Bose–Hubbard model on the square-kagome lattice at filling 3/2

Each site of the infinite square-kagome lattice (a square array of squares of A sites, whose facing sides form triangles with a shared tip B) holds any number of bosons, n = b†b. An A site (2/3 of all) has 2 square bonds and 2 tip bonds, and a B site has 4 tip bonds.
H = −Σ_square K_ij − ¼ Σ_tip K_ij + Σ u_i, with K_ij = b_i†b_j + h.c. and u = 10n(n − 1).
Bound e, the lowest energy per site at mean density ⟨n⟩ = 3/2.

Bounds and percentage ranges are rounded outwards (lower ends down, upper ends up). Gaps and other percentages come from the printed numbers.

Anderson's bound writes H as a sum of overlapping cluster Hamiltonians h, each at least its lowest level. A chemical potential handles the density: replacing u by v = u − 20n shifts e by −30. Each h conserves N = Σ n, so small N can be diagonalized (levels at or near the minimum are rounded down, to certified floors). For the tail of large N, h is bounded by a sum of one-site floors, since ±K_ij ≤ n_i + n_j.
A square bond has h = −K₁₂ + 0.4(v₁ + v₂). On |2, 1⟩, |3, 0⟩ (symmetrized) it is [−18, −√3; −√3, 0]. For N = 0…4 the lowest levels are 0, −9, −16.472, −18.1652, −17.306. For whole n the floor is 4n² − 13n ≥ 8n − 27 on each end, so h ≥ 8N − 54, which is at least −14 from N = 5 on.
A tip bond, from A to B, has h = −¼K₁₂ + 0.1v₁ + ¼v₂. On |0, 3⟩, |1, 2⟩, |2, 1⟩, |3, 0⟩ it is [0, −¼√3, 0, 0; −¼√3, −7, −1/2, 0; 0, −1/2, −7, −¼√3; 0, 0, −¼√3, 0]. For N = 0…4 the lowest levels are 0, −5.021, −7.085, −7.525, −7.241. For whole n the floor is n² − 3.25n ≥ 2n − 6.75 on A and 2.5n² − 7.75n ≥ 2n − 9.5 on B, so h ≥ 2N − 16.25, which is at least −6.25 from N = 5 on.
So e ≥ 30 + 2/3 × (−18.1652) + 4/3 × (−7.525) ≥ 7.856.

For the star of bonds around an A site, let h be 0.64u − 12.6n at the centre, plus the mean of 0.36u − 7n − K over its 2 square neighbours, plus the mean of 0.5u − 9.8n − 0.5K over its 2 tip neighbours. For N = 0…11 the lowest levels are 0, −12.671, −17.639, −22.535, −26.325, −29.832, −31.069, −31.4149, −31.406, −31.078, −30.014, −26.791. For whole n the floor is 6.4n² − 20.5n ≥ 4.5n − 24.4 on the centre, 1.8n² − 5.8n ≥ 4.5n − 14.7 on each of 2 tips and 2.5n² − 7.65n ≥ 4.5n − 14.3 on each of 2 tips, so h ≥ 4.5N − 82.4, which is at least −28.4 from N = 12 on. The stars add up to H with u replaced by u − 19.6n, so e ≥ 29.4 + 2/3 × (−31.4149) ≥ 8.456.

Trial states bound e from above. The best Gutzwiller product of one-site states that was found has probabilities P(0), P(1), … ≈ 0.004, 0.484, 0.500, 0.012, <0.001, … with |⟨b⟩| = 0.88 on A, and 0.001, 0.542, 0.455, 0.002, <0.001, … with |⟨b⟩| = 0.78 on B. From its unrounded amplitudes, on-site energy 10.246 and hopping −1.486 give e ≤ 8.760. Products of clusters of 2 and 1 sites, holding 1/2 of the square bonds, give 8.702. Those of 3 sites, holding 1/2 of the square bonds and 1/2 of the tip bonds, give 8.688. Those of 4 and 1 sites, holding all the square bonds, give 8.617.

In the table, a cluster's bonds first have equal weights within a class, each with its share of its ends. Then each u, n and bond gets its own weight. The chemical potential is optimized for every entry. Sectors up to the listed N (lower for a row's smaller clusters) are certified one by one, on symmetric states, which hold the lowest level by Perron–Frobenius. A star's rim is the bonds among its tips. 'With all neighbours' adds every adjacent site, and all bonds among them. An asterisk means that the tail's floor is reached, so a higher N could do better. Gaps from the reweighted bounds to 8.617 are relative to T = 1.62, the size of the hopping energy in the cluster product.
clusters | sites | N ≤ | states in the largest sector | e ≥ (equal) | e ≥ (reweighted) | gap | seconds
bonds | 2, 2 | 24 | 25 | 7.856 | 7.864 | 46% | 0.2
triangles | 3 | 8 | 25 | 8.279 | 8.279 | 21% | 0.04
4-rings + tip bonds | 4, 2 | 16 | 145 | 8.172 | 8.193* | 26% | 0.4
stars | 5, 5 | 13 | 756 | 8.409 | 8.459 | 9.8% | 0.6
stars with their rims | 5, 5 | 13 | 1204 | 8.371 | 8.459 | 9.8% | 0.8
bonds with all neighbours | 7, 7 | 17 | 57882 | 8.471 | 8.519 | 6.0% | 100

For the bonds with all neighbours, leaving the weights of n, of u or of the bonds unoptimized gives 8.488, 8.487 or 8.474. With all weights free, also making equivalent sites agree on every P(n) up to n = 5 gives 8.520. Thus 8.520 ≤ e ≤ 8.617, and the Gutzwiller bound is too high by 8.8% to 15% of T.

With the hopping scaled by s, using reweighted stars with their rims:
s | e ≥ | Gutzwiller e ≤ | its largest |⟨b⟩|
1/4 | 9.667 | 9.736 | 0.75
1/2 | 9.297 | 9.442 | 0.80
3/4 | 8.893 | 9.116 | 0.84
5/4 | 7.997 | 8.374 | 0.92
3/2 | 7.511 | 7.959 | 0.95
2 | 6.477 | 7.056 | 1.00
As e is concave in s, the true hopping energy at s = 1 is at least (6.477 − 8.617)/1 = −2.14 and at most (8.617 − 9.667)/0.75 = −1.4.